Free energy of the Ising antiferromagnet on the PtS net with two types of bond

The infinite PtS net has sites A, B, C and D in each cell (x,y,z). With a bare letter meaning cell 0, the bonds of type 1 are the translates of A–B, A–B(−1,0,0), B–C and B–C(0,−1,0); those of type 2 are the translates of A–D(0,0,−1), A–D(−1,0,−1), C–D and C–D(0,1,0). Each site has a spin + or −, and δᵢⱼ is 1 for equal spins and 0 otherwise. The Boltzmann weight has a factor (2/3)^δᵢⱼ for each bond of type 1 and (2/5)^δᵢⱼ for each bond of type 2. Up to a shift of the energy's zero, that is H = −ΣJσᵢσⱼ with βJ₁ = −0.203 and βJ₂ = −0.458. Z sums these weights on a box of N sites with free boundaries. Bound p = lim (ln Z)/N, which is −βf per site.

Bounds are rounded outwards (lower ones down, upper ones up), and the gaps between them come from the printed numbers.

Give the states +, − independent probabilities (8/9, 1/9) on A and C; (2/9, 7/9) on B; (1/17, 16/17) on D. By Gibbs–Bogoliubov, p is at least any state's entropy plus its mean log weight, here 0.3628 + (23/81) ln(2/3) + (8/51) ln(2/5), so p ≥ 0.1039.

Order the sites by z, then y, then x, then letter, and write the weight as a product of one factor W per site, which depends on that site and on a few earlier ones, its shield. Summing over the last site turns its W into a number R(shield), and so on backwards, so each site multiplies Z by between min R and max R. Moving a positive factor from some sites in one W to their translates in another leaves p unchanged, and can make R more even. Each site is numbered 0, and its shield 1, 2, … is the first k of its list, but always includes those before the semicolon, with which it interacts.
A: B(−1,0,0), D(0,0,−1), D(−1,0,−1); C(0,−1,0), D(1,0,−1), C(1,−1,0), D(−1,0,0), D(0,1,−1), C(−1,0,0), D(1,1,−1)
B: A, C(0,−1,0); D(1,0,−1), D(0,0,−1), C(1,−1,0), D(−1,0,0), D(0,1,−1), C(−1,0,0), D(1,1,−1), D(−1,1,−1)
C: B; C(0,−1,0), D(−1,0,0), D(0,1,−1), C(−1,0,0), C(1,−1,0), D(1,1,−1), D(−1,1,−1), D(0,2,−1), C(2,−1,0)
D: C, C(0,−1,0); D(−1,0,0), C(1,−1,0), C(2,−1,0), D(−2,0,0), D(1,1,−1), D(1,0,−1), C(3,−1,0), D(0,−1,0)
Shield states are listed up to reversing all spins.

With nothing moved, only the sites that interact with site 0 matter.
A: W = (2/3)^δ₀₁ · (2/5)^(δ₀₂ + δ₀₃), so R(+++) = 8/75 + 1 = 83/75, R(++−) = R(+−+) = 4/15 + 2/5 = 2/3, R(+−−) = 2/3 + 4/25 = 62/75.
B: W = (2/3)^(δ₀₁ + δ₀₂), so R(++) = 4/9 + 1 = 13/9, R(+−) = 2×2/3 = 4/3.
C: W = (2/3)^δ₀₁, and R = 2/3 + 1 = 5/3 always.
D: W = (2/5)^(δ₀₁ + δ₀₂), so R(++) = 4/25 + 1 = 29/25, R(+−) = 2×2/5 = 4/5.
Hence 2/3 × 4/3 × 5/3 × 4/5 ≤ e^(4p) ≤ 83/75 × 13/9 × 5/3 × 29/25, and 0.042 ≤ p ≤ 0.283.

At k = 2, move factors from 1,2 of C to 0,2 of B and 1,2 of D to 0,2 of C.
A: W = (2/3)^δ₀₁ · (2/5)^(δ₀₂ + δ₀₃), so R(+++) = 8/75 + 1 = 83/75, R(++−) = R(+−+) = 4/15 + 2/5 = 2/3, R(+−−) = 2/3 + 4/25 = 62/75.
B: W = (2/3)^(δ₀₁ + δ₀₂) · (11/12)^δ₀₂, so R(++) = 11/27 + 1 = 38/27, R(+−) = 2/3 + 11/18 = 23/18.
C: W = (2/3)^(δ₀₁ − δ₀₂) · (12/11)^δ₁₂, so R(++) = 2×12/11 = 24/11, R(+−) = 2/3 + 3/2 = 13/6.
D: W = (2/5)^(δ₀₁ + δ₀₂) · (2/3)^δ₁₂, so R(++) = 8/75 + 2/3 = 58/75, R(+−) = 2×2/5 = 4/5.
Hence 2/3 × 23/18 × 13/6 × 58/75 ≤ e^(4p) ≤ 83/75 × 38/27 × 24/11 × 4/5, and 0.088 ≤ p ≤ 0.251.

At k = 3, move factors from 1,2 of A to 0,3 of B; 2,3 of A to 0,3 of D; 1,2 of D to 0,2 of C and 1,3 of D to 0,3 of C.
A: W = (2/3)^δ₀₁ · (2/5)^(δ₀₂ + δ₀₃) · (6/7)^δ₁₂ · (5/7)^δ₂₃, so R(+++) = 16/245 + 30/49 = 166/245, R(++−) = 8/35 + 12/35 = 4/7, R(+−+) = 4/15 + 2/5 = 2/3, R(+−−) = 10/21 + 4/35 = 62/105.
B: W = (2/3)^(δ₀₁ + δ₀₂) · (7/6)^δ₀₃, so R(+++) = 14/27 + 1 = 41/27, R(++−) = 4/9 + 7/6 = 29/18, R(+−+) = R(+−−) = 7/9 + 2/3 = 13/9.
C: W = (2/3)^δ₀₁ · (10/7)^δ₀₂ · (7/8)^δ₀₃, so R(+++) = 5/6 + 1 = 11/6, R(++−) = 20/21 + 7/8 = 307/168, R(+−+) = 7/12 + 10/7 = 169/84, R(+−−) = 2/3 + 5/4 = 23/12.
D: W = (2/5)^(δ₀₁ + δ₀₂) · (7/5)^δ₀₃ · (7/10)^δ₁₂ · (8/7)^δ₁₃, so R(+++) = 112/625 + 4/5 = 612/625, R(++−) = 14/125 + 49/50 = 273/250, R(+−+) = 16/25 + 16/35 = 192/175, R(+−−) = 2/5 + 14/25 = 24/25.
Hence 4/7 × 13/9 × 307/168 × 24/25 ≤ e^(4p) ≤ 166/245 × 29/18 × 169/84 × 192/175, and 0.092 ≤ p ≤ 0.220.

At k = 4, move factors from 1,2 of A to 0,3 of B; 1,3 of A to 0,4 of B; 2,3 of A to 0,3 of D; 1,2 of C to 0,2 of B; 1,2 of D to 0,2 of C; 1,3 of D to 0,3 of C and 2,3 of D to 4,0 of D.
A: W = (2/3)^δ₀₁ · (2/5)^(δ₀₂ + δ₀₃) · (13/15)^(δ₁₂ + δ₁₃) · (7/10)^δ₂₃, so R(++++) = R(+++−) = 0.0561 + 0.5258 = 0.5819, R(+−−+) = R(+−−−) = 0.4667 + 0.1120 = 0.5787, and otherwise R = 0.5778.
B: W = (2/3)^(δ₀₁ + δ₀₂) · (15/13)^(δ₀₃ + δ₀₄) · (20/21)^δ₀₂, so R(++++) = 0.564 + 1 = 1.564, R(+++−) = R(++−+) = 0.488 + 1.154 = 1.642, R(++−−) = 0.4233 + 1.3314 ≈ 1.755, R(+−++) = 0.88757 + 0.63492 ≈ 1.522, R(+−+−) = R(+−−+) = 0.769 + 0.733 = 1.502, R(+−−−) = 0.667 + 0.845 = 1.512.
C: W = (2/3)^δ₀₁ · (21/20)^δ₁₂ · (13/9)^δ₀₂ · (6/7)^δ₀₃, so R(++++) = R(+++−) = 13/15 + 21/20 = 23/12, R(++−+) = R(++−−) = 91/90 + 9/10 = 86/45, R(+−++) = R(+−+−) = 4/7 + 13/9 = 127/63, R(+−−+) = R(+−−−) = 2/3 + 26/21 = 40/21.
D: W = (2/5)^(δ₀₁ + δ₀₂) · (10/7)^δ₀₃ · (9/13)^δ₁₂ · (7/6)^δ₁₃ · (10/11)^(δ₀₄ − δ₂₃), so R(++++) = 1.073, R(+++−) = 1.011, R(++−+) = 1.090, R(++−−) = 0.111 + 0.899 = 1.010, R(+−++) = 1.073, R(+−+−) = 0.667 + 0.424 = 1.091, R(+−−+) = 1.029, R(+−−−) = 1.011.
Hence, rounding outwards, 0.5777 × 1.501 × 40/21 × 1.009 ≤ e^(4p) ≤ 0.5819 × 1.755 × 127/63 × 1.091, and 0.127 ≤ p ≤ 0.203.

Next, arbitrary moved factors are optimized for each side separately, the lower one by a local search. The upper bound is then the Markov entropy decomposition, which replaces the entropy per site by that of a site given its shield. Gaps are relative to Δ = p − 0.0323, the gain over uniformly random states, which is 0.127 at the midpoint of the best bounds.
k | shield states | p ≥ | p ≤ | gap/Δ | time
1 | 9 | 0.123 | 0.283 | 126% | 0.09 s
2 | 10 | 0.129 | 0.244 | 91% | 0.09 s
3 | 16 | 0.134 | 0.211 | 61% | 0.1 s
4 | 32 | 0.142 | 0.184 | 33% | 0.1 s
6 | 128 | 0.148 | 0.173 | 20% | 0.3 s
8 | 512 | 0.152 | 0.167 | 12% | 1 s
10 | 2,048 | 0.154 | 0.165 | 8.7% | 5 s

The Bethe approximation, 0.1542, is not excluded by the bounds. At k = 8, the upper bound is 0.283 with nothing moved, no better with one-site factors, 0.168 with pairs, no better with triples and 0.167 with four-site factors, as with all factors.

The local distribution that attains the k = 10 upper bound has, uncertified, ⟨δᵢⱼ⟩ = 0.349 on type 1 and ⟨δᵢⱼ⟩ = 0.250 on type 2, against 0.284 and 0.157 in the product state. With the weight (2/5)^(δᵢⱼ) changed to w^(δᵢⱼ), w = 8/25 gives p ≤ 0.117 and w = 1/2 gives p ≤ 0.229. As p is convex in ln w, with slope ⟨δᵢⱼ⟩ on type 2, chords to p ≥ 0.154 prove 0.16 ≤ ⟨δᵢⱼ⟩ ≤ 0.34, averaged over bonds of type 2.